Density-matrix bounds for HCGe as Ge–C–H bends, (5e, 5o)

The model geometry is linear, with these bond lengths in Å: Ge–C 1.77; C–H 1.09. From there the angle Ge–C–H is set to θ = 90°, 105°, 120°, 135°, 150°, 165° and 180°. At each point H is the Coulomb Hamiltonian of 5 electrons in the 5 natural orbitals of a ²A″ CASSCF/cc-pVDZ solution, with 17 inner orbitals (13 a′, 4 a″) kept full. This finite model is defined by its integrals in double precision, and its lower bounds say nothing about the continuum.

Orbitals at 165° (Cs labels; main atomic weights):
1 (a′): on Ge; Ge 4s 73%, Ge 4p 24%
2 (a′): in-plane π(Ge–C); C 2p 57%, Ge 4p 40%
3 (a″): π(Ge–C); C 2p 73%, Ge 4p 26%
4 (a′): in-plane π*(Ge–C); Ge 4p 59%, C 2p 40%
5 (a″): π*(Ge–C); Ge 4p 71%, C 2p 24%

E(θ) is H's lowest doublet eigenvalue, in millihartree (mEh) from −2113.662 hartree. The correlation energy will mean its depth below Φ, the high-spin determinant of these orbitals with most weight in that state. How do the lower bounds hold up along this path, and what do they prove about its shape?

Energy bounds are rounded outwards (lower ones down, upper ones up). The gaps and percentages that follow come from the printed numbers.

⟨H⟩ is linear in the one- and two-electron density matrices (the moments), so its minimum under conditions that every state obeys is a lower bound, here certified in interval arithmetic. The minimizing moments are called the optimum. With annihilators a, occupations n = a†a and their total N, ⟨B†B⟩ ≥ 0 for any linear combination B of monomials aa (D), a†a† (Q) or a†a (G). For aaa (T1) or a†aa (T2), the three-electron terms cancel in ⟨B†B + BB†⟩ ≥ 0. With S_z = S = 1/2, the sum rules are ⟨X(N↑ − 3)⟩ = ⟨X(N↓ − 2)⟩ = ⟨XS₊⟩ = 0 for X = 1 or a†a.

Full CI gives the trial state Ψ (²A″), which is numerically exact, so the gaps below are the lower bounds' own slack.
θ | natural occupations | weight of Φ | correlation energy | E ≤
90° | 1.98 1.90 0.98 0.09 0.06 | 0.92 | 47.2 | −0.937
105° | 1.97 1.87 0.98 0.12 0.06 | 0.91 | 54.2 | −19.339
120° | 1.96 1.86 0.98 0.14 0.06 | 0.90 | 56.8 | −34.063
135° | 1.96 1.86 0.99 0.14 0.05 | 0.90 | 56.6 | −44.390
150° | 1.96 1.87 0.99 0.13 0.05 | 0.90 | 55.1 | −50.683
165° | 1.96 1.88 0.99 0.12 0.05 | 0.91 | 53.3 | −53.699
180° | 1.96 1.88 0.99 0.12 0.05 | 0.91 | 52.4 | −54.459

Lower bounds, with each gap as a share of the correlation energy:
θ | DQ | DQG | DQG+T1 | DQG+T1+T2
90° | −158.1 (333%) | −7.61 (14%) | −1.991 (2.2%) | −0.968 (0.066%)
105° | −197.6 (329%) | −27.65 (15%) | −20.616 (2.4%) | −19.391 (0.096%)
120° | −219.1 (326%) | −41.89 (14%) | −35.127 (1.9%) | −34.102 (0.069%)
135° | −229.1 (326%) | −51.58 (13%) | −45.345 (1.7%) | −44.419 (0.051%)
150° | −233.1 (331%) | −57.56 (12%) | −51.613 (1.7%) | −50.709 (0.047%)
165° | −234.7 (340%) | −60.65 (13%) | −54.671 (1.8%) | −53.727 (0.053%)
180° | −235.4 (345%) | −61.70 (14%) | −55.532 (2.0%) | −54.495 (0.069%)
mean seconds | 0.06 | 0.1 | 0.2 | 0.9

Next is the DQG optimum, uncertified. An eigenvalue is the least value of a condition's mean square over B with coefficients of norm 1 (– if above −10⁻⁵). At 90°, 105°, 120° and 180° another doublet is so close that the optimum may resemble a mixture of states.
θ | DQG gap | largest difference from Ψ's occupations | T1 eigenvalue | T2 eigenvalue | gap closed by T1
90° | 6.673 | 0.18 | −0.019 | −0.030 | 84%
105° | 8.311 | 0.26 | −0.023 | −0.033 | 85%
120° | 7.827 | 0.16 | −0.025 | −0.035 | 86%
135° | 7.19 | 0.11 | −0.024 | −0.034 | 87%
150° | 6.877 | 0.11 | −0.023 | −0.032 | 86%
165° | 6.951 | 0.14 | −0.023 | −0.031 | 86%
180° | 7.241 | 0.18 | −0.023 | −0.031 | 85%

At 90°, Ψ has the leading weights |22100⟩ 0.922, |21011⟩ 0.028, |20120⟩ 0.023 (digits are occupations of that point's natural orbitals, in order). The DQG optimum violates T1, for example on orbitals 1 [on Ge], 2 [mixed], 3 [π(Ge–C)] and 5 [π*(Ge–C)]. Take B₁ = a₂↓a₂↑a₁↓ and B₂ = a₅↑a₃↓a₁↓ (braces are anticommutators).
rounded mean of | Ψ | DQG
{B₁†, B₁} = n₁↓n₂↑n₂↓ + (1−n₁↓)(1−n₂↑)(1−n₂↓) = 1 − n₁↓ − n₂↑ − n₂↓ + n₁↓n₂↑ + n₁↓n₂↓ + n₂↑n₂↓ | 0.922 | 0.773
{B₂†, B₂} = n₁↓n₃↓n₅↑ + (1−n₁↓)(1−n₃↓)(1−n₅↑) | 0.009 | −0.002
{B₁†, B₂} = [n₁↓ + (1−n₁↓)]a†₂↑a†₂↓a₅↑a₃↓ = a†₂↑a†₂↓a₅↑a₃↓ | −0.073 | −0.072
The last column's −0.002 for B₂ is already impossible, and the cross term makes it worse. For B = B₁ + 7B₂, ⟨B†B + BB†⟩ = 0.773 − 49×0.002 − 14×0.072 = −0.333, against 0.341 in Ψ. Alone, this 2×2 block gives E ≥ −7.48, closing 1.9% of the gap.

At 105°, where the DQG gap is largest in mEh, Ψ has the leading weights |22100⟩ 0.905, |20120⟩ 0.038, |21011⟩ 0.025. The DQG optimum violates T1, for example on orbitals 1 [on Ge], 3 [π(Ge–C)] and 5 [π*(Ge–C)]. For B = a₅↑a₃↓a₁↓, {B†, B} = n₁↓n₃↓n₅↑ + (1−n₁↓)(1−n₃↓)(1−n₅↑) = 1 − n₁↓ − n₃↓ − n₅↑ + n₁↓n₃↓ + n₁↓n₅↑ + n₃↓n₅↑ has the mean 0.006 in Ψ, but −0.006 in that optimum. Alone, this inequality gives E ≥ −27.61, closing 0.5% of the gap.

That optimum also violates T2, for example on orbitals 1 [on Ge], 2 [in-plane π(Ge–C)] and 5 [π*(Ge–C)]. Take B₁ = a†₂↑a₅↑a₂↓ and B₂ = a†₂↑a₅↑a₁↓.
rounded mean of | Ψ | DQG
{B₁†, B₁} = (1−n₂↑)n₂↓n₅↑ + n₂↑(1−n₂↓)(1−n₅↑) = n₂↑ − n₂↑n₂↓ − n₂↑n₅↑ + n₂↓n₅↑ | 0.016 | 0.235
{B₂†, B₂} = n₁↓(1−n₂↑)n₅↑ + (1−n₁↓)n₂↑(1−n₅↑) | 0.018 | 0.012
{B₁†, B₂} = [(1−n₂↑)n₅↑ − n₂↑(1−n₅↑)]a†₂↓a₁↓ = −(n₂↑ − n₅↑)a†₂↓a₁↓ | 0.000 | −0.065
In the last column the cross term's size exceeds the Cauchy–Schwarz limit √(0.235×0.012) = 0.053. For B = B₁ + 3B₂, ⟨B†B + BB†⟩ = 0.235 + 9×0.012 − 6×0.065 = −0.047, against 0.178 in Ψ. Alone, this 2×2 block gives E ≥ −27.61, closing 0.5% of the gap.

At 165°, Ψ has the leading weights |22100⟩ 0.908, |20120⟩ 0.045, |21011⟩ 0.016. The DQG optimum violates T1, for example on orbitals 2 [in-plane π(Ge–C)] and 4 [in-plane π*(Ge–C)]. For B = a₄↑a₂↓a₂↑, {B†, B} = n₂↑n₂↓n₄↑ + (1−n₂↑)(1−n₂↓)(1−n₄↑) = 1 − n₂↑ − n₂↓ − n₄↑ + n₂↑n₂↓ + n₂↑n₄↑ + n₂↓n₄↑ has the mean 0.003 in Ψ, but −0.008 in that optimum. Alone, this inequality gives E ≥ −60.49, closing 2.3% of the gap.

That optimum also violates T2, for example on orbitals 1 [on Ge], 2 [in-plane π(Ge–C)], 3 [π(Ge–C)], 4 [in-plane π*(Ge–C)] and 5 [π*(Ge–C)]. Take B₁ = a†₄↓a₃↑a₁↓ and B₂ = a†₂↓a₅↑a₁↓.
rounded mean of | Ψ | DQG
{B₁†, B₁} = n₁↓n₃↑(1−n₄↓) + (1−n₁↓)(1−n₃↑)n₄↓ = n₄↓ + n₁↓n₃↑ − n₁↓n₄↓ − n₃↑n₄↓ | 0.910 | 0.923
{B₂†, B₂} = n₁↓(1−n₂↓)n₅↑ + (1−n₁↓)n₂↓(1−n₅↑) | 0.015 | 0.000
{B₁†, B₂} = −[n₁↓ + (1−n₁↓)]a†₂↓a†₃↑a₅↑a₄↓ = −a†₂↓a†₃↑a₅↑a₄↓ | 0.098 | 0.109
In the last column B₂ has a mean square of about zero, which by Cauchy–Schwarz leaves no room for such a cross term. For B = B₁ − 6B₂, ⟨B†B + BB†⟩ = 0.923 + 36×0.000 − 12×0.109 = −0.385, against 0.274 in Ψ. Alone, this 2×2 block gives E ≥ −60.55, closing 1.4% of the gap.

One point's lower bound and another's upper bound enclose E(90°) − E(180°), which the trial energies put at 53.522.
conditions | at least | at most | width over that
DQG | −7.61 − (−54.459) = 46.849 | −0.937 − (−61.70) = 60.763 | 26%
DQG+T1 | −1.991 − (−54.459) = 52.468 | −0.937 − (−55.532) = 54.595 | 4.0%
DQG+T1+T2 | −0.968 − (−54.459) = 53.491 | −0.937 − (−54.495) = 53.558 | 0.13%
DQG+T1+T2 proves that 180° is the lowest of these points in this orbital space, whereas DQG+T1 cannot rule out 165°.